Weighted cluster bounds for the extended Hubbard model on a chain with triangles, four-rings and four sites per cell at n = 9/8

Spin-½ electrons move on an infinite one-dimensional lattice with sites A, B, C and D in each cell. Each cell's bonds, with the far end's cell offset in brackets, are of four types:
  α: A–B, A–D, B–C, C–D
  β: A–C
  γ: B–D(1), D–B(1)
  δ: C–A(1)
Each site has four bonds.

  H = Σ_bonds [−t T_ij + V n_i n_j] + Σ_sites U d_i,

with T_ij = Σ_σ (c†_iσ c_jσ + h.c.), n_i = n_i↑ + n_i↓ and d_i = n_i↑ n_i↓. Here t = 1, V = 2 and U = 8. There are n = 9/8 electrons per site, or 9/2 per cell, and e is the ground-state energy per site. How well do clusters of 2 to 8 sites bound e from below?

Bounds are rounded outwards (lower ones down, upper ones up). Unless stated otherwise, gaps and percentages come from the printed numbers.

Single bonds. Sharing each site's terms equally among its bonds writes H − μ Σ n_i, with μ = 20, as a sum of two-site operators h.
  α, 4 per cell (1 = A, 2 = B): h = −T_12 + 2 n_1 n_2 + 2(d_1 + d_2) − 5(n_1 + n_2). With N = 0 to 4 electrons the lowest levels are 0, −6, −10, −10 and −8.
  β, 1 per cell (1 = A, 2 = C): the same h as α.
  γ, 2 per cell (1 = B, 2 = D): the same h as α.
  δ, 1 per cell (1 = C, 2 = A): the same h as α.
A cell has ⟨Σ n_i⟩ = 4.5, so e ≥ [4 × (−10) − 10 + 2 × (−10) − 10 + 20 × 4.5]/4 = 2.5000.

Upper bounds come from trial states. Uncorrelated sites, filled at random so as to minimize just the on-site terms, have energy 6.0625. A Hartree–Fock state in a doubled cell (local spins up to 0.42, a net spin of 0.03 per site, densities that differ by up to 0.24 on equivalent sites) gives e ≤ 5.3205. Matrix-product states of bond dimension 16, 40 and 100 give e ≤ 5.2518, 5.1889 and 5.1584. A gap is the distance from a lower bound to 5.1584, relative to the energy 6.0625 − 5.1584 = 0.9041 gained over the uncorrelated sites.

Anderson's clusters. Averaging a ground state over the lattice's symmetries keeps its energy and gives equivalent terms equal means. The equivalent sites are A ~ C and B ~ D. So if a cluster operator h has the same total coefficient, for each type of term, as one cell of H − μ Σ n_i, then 4e − 4.5μ = ⟨h⟩, which is at least the lowest level λ of h over all sectors of particle number and Sᶻ. Each bound has its own best μ, and a cluster's means refer to a mixture of the lowest states of h with the right density. Several clusters (I, II, …) may share h, and then their λ add. In equal sharing, each of them counts once for every symmetric copy that it has per cell. The table gives the lower bound on e when each total is shared equally, and when the shares are optimized. Sites are named by position, so B1 is site B of cell 1.
row | sites | shape | bonds | largest sector | equal weights | optimized | gap | seconds
(a) | A0 B0 C0; B0 C0 A1; B0 C0 D1 | triangle; path; path | 2α 1β; 1α 1δ; 1α 1γ | 9 | 2.3302 | 3.9952 | 129% | 0.3
(b) | A0 B0 C0 A1; B0 C0 A1 D1 | triangle, one dangling site; 4-ring | 2α 1β 1δ; 2α 1γ 1δ | 36 | 3.0151 | 4.4678 | 76% | 0.4
(c) | A0 B0 C0 A1; A0 B0 C0 D1 | triangle, one dangling site; triangle, one dangling site | 2α 1β 1δ; 2α 1β 1γ | 36 | 2.9410 | 4.3428 | 90% | 0.4
(d) | A0 B0 C0 A1 D1 | triangle, 4-ring | 3α 1β 1γ 1δ | 100 | 4.2897 | 4.6086 | 61% | 0.3
(e) | A0 B0 C0 D0 A1 B1 | two triangles, 4-ring | 5α 1β 1γ 1δ | 400 | 3.7990 | 4.6530 | 56% | 1
(f) | A0 B0 C0 D0 A1 B1 D1 | two triangles, two 4-rings | 6α 1β 2γ 1δ | 1225 | 4.3600 | 4.6882 | 52% | 2
(g) | B0 C0 A1 B1 C1 D1 A2 | two triangles, 4-ring, one dangling site | 5α 1β 1γ 2δ | 1225 | 3.1242 | 4.6744 | 54% | 3
(h) | A0 B0 C0 D0 A1 B1 C1 D1 | four triangles, two 4-rings | 8α 2β 2γ 1δ | 4900 | 4.4731 | 4.7264 | 48% | 5
(i) | B0 C0 A1 B1 C1 D1 A2 B2 | two triangles, two 4-rings | 6α 1β 2γ 2δ | 4900 | 3.9681 | 4.9319 | 25% | 11
With equal weights (e), (g) and (i) each lose to some smaller cluster. Optimized, (d) with 5 sites beats every equal-weight row. At equal size, optimized (i) beats (h) despite having fewer bonds.

Number the sites as listed, from 1. Row (b) has bonds α 12 23, β 13, δ 34 in I and α 12 34, γ 14, δ 23 in II. Its optimized weights, at μ = 15.04, round to
  h on I = −0.55 T_12 − 0.64 T_23 − T_13 − 0.1 T_34 + 3.63 d_1 + 5.66 d_3 + 0.42 d_4 + 2.16 d_2 + 1.82 n_1 n_2 + 2.3 n_2 n_3 + 2 n_1 n_3 + 0.86 n_3 n_4 − 7.38 n_1 − 10.27 n_3 − 1.17 n_4 − 6.52 n_2.
  h on II = −2.81(T_12 + T_34)/2 − 2 T_14 − 0.9 T_23 + 6.29(d_2 + d_3)/2 + 13.84(d_1 + d_4)/2 + 3.88(n_1 n_2 + n_3 n_4)/2 + 4 n_1 n_4 + 1.14 n_2 n_3 − 11.26(n_2 + n_3)/2 − 23.56(n_1 + n_4)/2.
With 0, 1, 2, … electrons the lowest levels are about 0.00, −10.73, −17.49, −19.760, −19.803, −19.794, −19.66, −17.11, −10.89 on I; 0.00, −14.04, −23.45, −27.56, −30.014, −30.020, −28.49, −22.86, −13.43 on II. The proved minima give e ≥ [−19.8026 − 30.0202 + 15.04 × 4.5]/4 = 4.4643. A separate certificate, not shown, has less rounded coefficients, and its own minima over all particle numbers give 4.4678.

Row (d) has bonds α 12 23 45, β 13, γ 25, δ 34. Its optimized weights, at μ = 14.64, round to
  h = −0.58 T_12 − 1.98 T_23 − 1.44 T_45 − T_13 − 2 T_25 − T_34 + 4.41 d_1 + 9.09 d_3 + 2.5 d_4 + 10.47 d_2 + 5.53 d_5 + 3.78 n_1 n_2 + 4.29 n_2 n_3 − 0.07 n_4 n_5 + 2 n_1 n_3 + 4 n_2 n_5 + 2 n_3 n_4 − 9.75 n_1 − 15.89 n_3 − 3.64 n_4 − 20.99 n_2 − 8.29 n_5.
The levels are about 0.00, −22.01, −36.26, −42.38, −45.68, −47.445, −47.446, −46.24, −43.89, −35.97, −21.12. The proved minimum gives e ≥ [−47.4457 + 14.64 × 4.5]/4 ≥ 4.6085. A separate certificate with less rounded coefficients gives 4.6086.

Row (h) has bonds α 12 14 23 34 56 58 67 78, β 13 57, γ 28 46, δ 35. In its certificate, at μ = 14.5, h is the sum over rows of the coefficient times the average of the operators.
operators | equal share | mean at equal shares (uncertified) | optimized coefficient, rounded
T_ij on α bonds, total −4:
  T_12, T_14, T_67, T_78 | 1/2 | 0.58 | −0.64
  T_23, T_34, T_56, T_58 | 1/2 | 0.08 | −3.36
d_i on A and C, total 16:
  d_1, d_7 | 1/2 | 0.40 | 2.94
  d_3, d_5 | 1/2 | 0.19 | 13.06
n_i n_j on α bonds, total 8:
  n_1 n_2, n_1 n_4, n_6 n_7, n_7 n_8 | 1/2 | 1.37 | 3.18
  n_2 n_3, n_3 n_4, n_5 n_6, n_5 n_8 | 1/2 | 1.01 | 4.82
n_i on A and C, total −29:
  n_1, n_7 | 1/2 | 1.39 | −7.73
  n_3, n_5 | 1/2 | 1.02 | −21.27
The terms that leave no choice add −(T_13 + T_57)/2 − 2(T_28 + T_46)/2 − T_35 + 16(d_2 + d_4 + d_6 + d_8)/4 + 2(n_1 n_3 + n_5 n_7)/2 + 4(n_2 n_8 + n_4 n_6)/2 + 2 n_3 n_5 − 29(n_2 + n_4 + n_6 + n_8)/4.
The levels are about 0.00, −12.05, −21.66, −28.88, −34.95, −39.55, −43.33, −45.00, −46.29, −46.344, −45.88, −44.50, −42.63, −39.50, −34.72, −28.30, −20.00. The proved minimum gives e ≥ [−46.3442 + 14.5 × 4.5]/4 ≥ 4.7264. Equal weights let ⟨T_12⟩ exceed ⟨T_23⟩ by 0.50, and the optimum brings both to about 0.35.

Reweighting (h) gains 0.2533, or 37% of its gap at equal weights. By the unrounded bounds of separate runs, reweighting only n_i gives 46% of that gain, only n_i n_j gives 39%, only T_ij gives 32% and only d_i gives 18%. Reweighting all but n_i gives 80%, all but n_i n_j gives 99%, all but T_ij gives 67% and all but d_i gives 76%.

The gap 0.4320 of (h) splits among the terms of H by the difference of their uncertified means:
term | coefficient per site | mean in the bound | in the best trial state | part of the gap
T_ij on α bonds | −1 | 0.34971 | 0.45661 | −0.107
T_ij on β bonds | −0.25 | 0.91849 | 0.64674 | 0.068
T_ij on γ bonds | −0.5 | 1.63488 | 0.69791 | 0.468
T_ij on δ bonds | −0.25 | 0.97830 | 0.83780 | 0.035
d_i on A and C | 4 | 0.23280 | 0.19624 | −0.146
d_i on B and D | 4 | 0.20737 | 0.17514 | −0.129
n_i n_j on α bonds | 2 | 1.21258 | 1.22118 | 0.017
n_i n_j on β bonds | 0.5 | 1.28603 | 1.23369 | −0.026
n_i n_j on γ bonds | 1 | 0.90436 | 1.18612 | 0.282
n_i n_j on δ bonds | 0.5 | 1.26924 | 1.20846 | −0.030

Result: 4.9319 ≤ e ≤ 5.1584, a gap of 25%. The lower bound comes from row (i), by a separate certificate that is not shown. The best mean-field energy found, 5.3205, is too high by 0.1621 to 0.3886.